Barta's bound for the XXZ model on a 4×5 grid

For 20 spins 1/2, H = Σ (SᵢˣSⱼˣ + SᵢʸSⱼʸ + 2 SᵢᶻSⱼᶻ) over 31 bonds: the path 1–2–…–5, the path 6–7–…–10, the path 11–12–…–15, the path 16–17–…–20, 1–6, 2–7, 3–8, 4–9, 5–10, 6–11, 7–12, 8–13, 9–14, 10–15, 11–16, 12–17, 13–18, 14–19, 15–20. Bound the lowest energy E with total Sᶻ = 0, and the step from E to the lowest energy with Sᶻ = 1.

Bounds are rounded outwards (lower ones down, upper ones up) unless marked “about”, and the stars' minima are rounded down. Errors and the step's range come from the printed bounds.

Rotating the sublattice {1,3,5,7,9,11,13,15,17,19} by π about z (Marshall) makes every exchange element −1/2, so E ≥ min Hψ/ψ for any ψ > 0 on the 184,756 configurations with 10 spins down. If a counts antiparallel bonds, ψ = 1 has Hψ/ψ = 15.5 − 1.5a. As a is at most 31 and averages 31×2×10×10/(20×19) = 310/19, −31 ≤ E ≤ −8.973.

Take ψ = tᵃ with t = 1.44. Exchanging an antiparallel bond's spins adds −½t^(the change in a) to the diagonal energy. The worst configuration at 14 of the 25 values of a:
a | configurations | down spins of the worst | Hψ/ψ
31 | 2 | {1,3,5,7,9,11,13,15,17,19} | −15.5 − ½(8t⁻³ + 6t⁻⁴ + 10t⁻⁵ + 7t⁻⁶) ≥ −18.738
27 | 36 | {1,3,5,7,9,11,13,15,17,18} | −11.5 − ½(t⁴ + 2t⁻¹ + t⁻² + 7t⁻³ + 7t⁻⁴ + 6t⁻⁵ + 3t⁻⁶) ≥ −17.225
25 | 264 | {1,3,5,9,11,12,13,15,17,19} | −9.5 − ½(t⁶ + 1 + 4t⁻¹ + 3t⁻² + 6t⁻³ + 5t⁻⁴ + 4t⁻⁵ + t⁻⁶) ≥ −18.536
23 | 1340 | {1,3,7,9,10,11,13,14,15,17} | −7.5 − ½(t⁵ + 2t³ + t + t⁻¹ + 3t⁻² + 4t⁻³ + 4t⁻⁴ + 5t⁻⁵ + 2t⁻⁶) ≥ −17.024
21 | 5642 | {2,3,5,6,12…16,19} | −5.5 − ½(t⁶ + t² + 2t + 3 + 8t⁻¹ + t⁻² + 4t⁻³ + t⁻⁴) ≥ −17.740
19 | 15,836 | {1,3,5,11…15,17,19} | −3.5 − ½(2t⁶ + t² + 2 + 10t⁻¹ + 4t⁻²) ≥ −18.890
17 | 26,932 | {1,3,5,6,9,11,14,15,16,19} | −1.5 − ½(t⁶ + 2t⁵ + t³ + t² + t + 1 + 3t⁻¹ + 2t⁻² + 4t⁻³ + t⁻⁴) ≥ −18.210
15 | 25,666 | {2,4,6,9,10,11,14,15,16,19} | 0.5 − ½(2t⁶ + t⁵ + t³ + t² + 3t + 1 + 4t⁻¹ + t⁻² + t⁻³) ≥ −18.500
13 | 12,628 | {5…9,11…15} | 2.5 − ½(5t⁵ + 2t³ + 2t + 2t⁻¹ + t⁻² + t⁻³) ≥ −18.509
11 | 3480 | {2,3,5,7,8,10,12,13,17,18} | 4.5 − ½(t⁶ + 2t⁵ + 2t⁴ + 2t³ + 2t² + 2t) ≥ −16.950
10 | 1598 | {6…15} | 5.5 − ½(6t⁵ + 4t³) ≥ −19.048
9 | 604 | {1,4,5,6,9,10,11,14,15,16} | 6.5 − ½(t⁶ + 2t⁵ + 2t⁴ + 4t³) ≥ −14.422
7 | 68 | {1,2,5,6,7,10,11,12,16,17} | 8.5 − ½(2t⁶ + 2t⁴ + 2t³ + t²) ≥ −8.739
5 | 6 | {1…10} | 10.5 − ½(3t⁶ + 2t⁴) ≥ −7.174
The other values of a give at least −18.802, so E ≥ −19.048. Raising t worsens the row a = 10, and lowering it a = 31. Numerically, those values of a hold <0.001% and 61% of the true state's weight.

For comparison, a star of d bonds with Sᶻ = m has its lowest level at −Δ/4 − ½√((d+1)²/4 + (Δ² − 1)m²) if |m| ≤ (d − 1)/2, where Δ = 2 is the zz coupling. Its polarized states, at Δd/4, lie higher. H is the sum of the stars of 2, 3 and 4 bonds around {1,3,5,7,9,11,13,15,17,19}, with the minima −0.5 − ½√(1.5² + 3×0.5²), −0.5 − ½√(2² + 3×1²) and −0.5 − ½√(2.5² + 3×1.5²), so E ≥ −2×1.367 − 5×1.823 − 3×2.303 = −18.758.

The eigenvector certifies −17.34039 ≤ E ≤ −17.34038. Barta's and Rayleigh's bounds, each optimized, with parameters counted after symmetry and errors relative to that upper end:
  tᵃ (1 parameter, 0.4 s): −18.771 (8.3%) and −16.596 (4.3%)
  a factor per bond (10 parameters, 0.7 s): −18.407 (6.2%) and −16.702 (3.7%)
  + pairs at distance 2 (23 parameters, 2 s): −17.886 (3.1%) and −16.892 (2.6%)
  + all pairs (50 parameters, 5 s): −17.605 (1.5%) and −17.149 (1.1%)
Rayleigh's best t is about 1.923, and at its unrounded value Barta's bound is about −87.6.

With 9 spins down, such functions give [−16.237, −15.238]. So by them alone the step lies between −16.237 + 17.149 = 0.912 and −15.238 + 17.605 = 2.367. That sector's eigenvector certifies [−15.49768, −15.49767], and the two eigenvectors narrow the difference to [1.8427, 1.84272].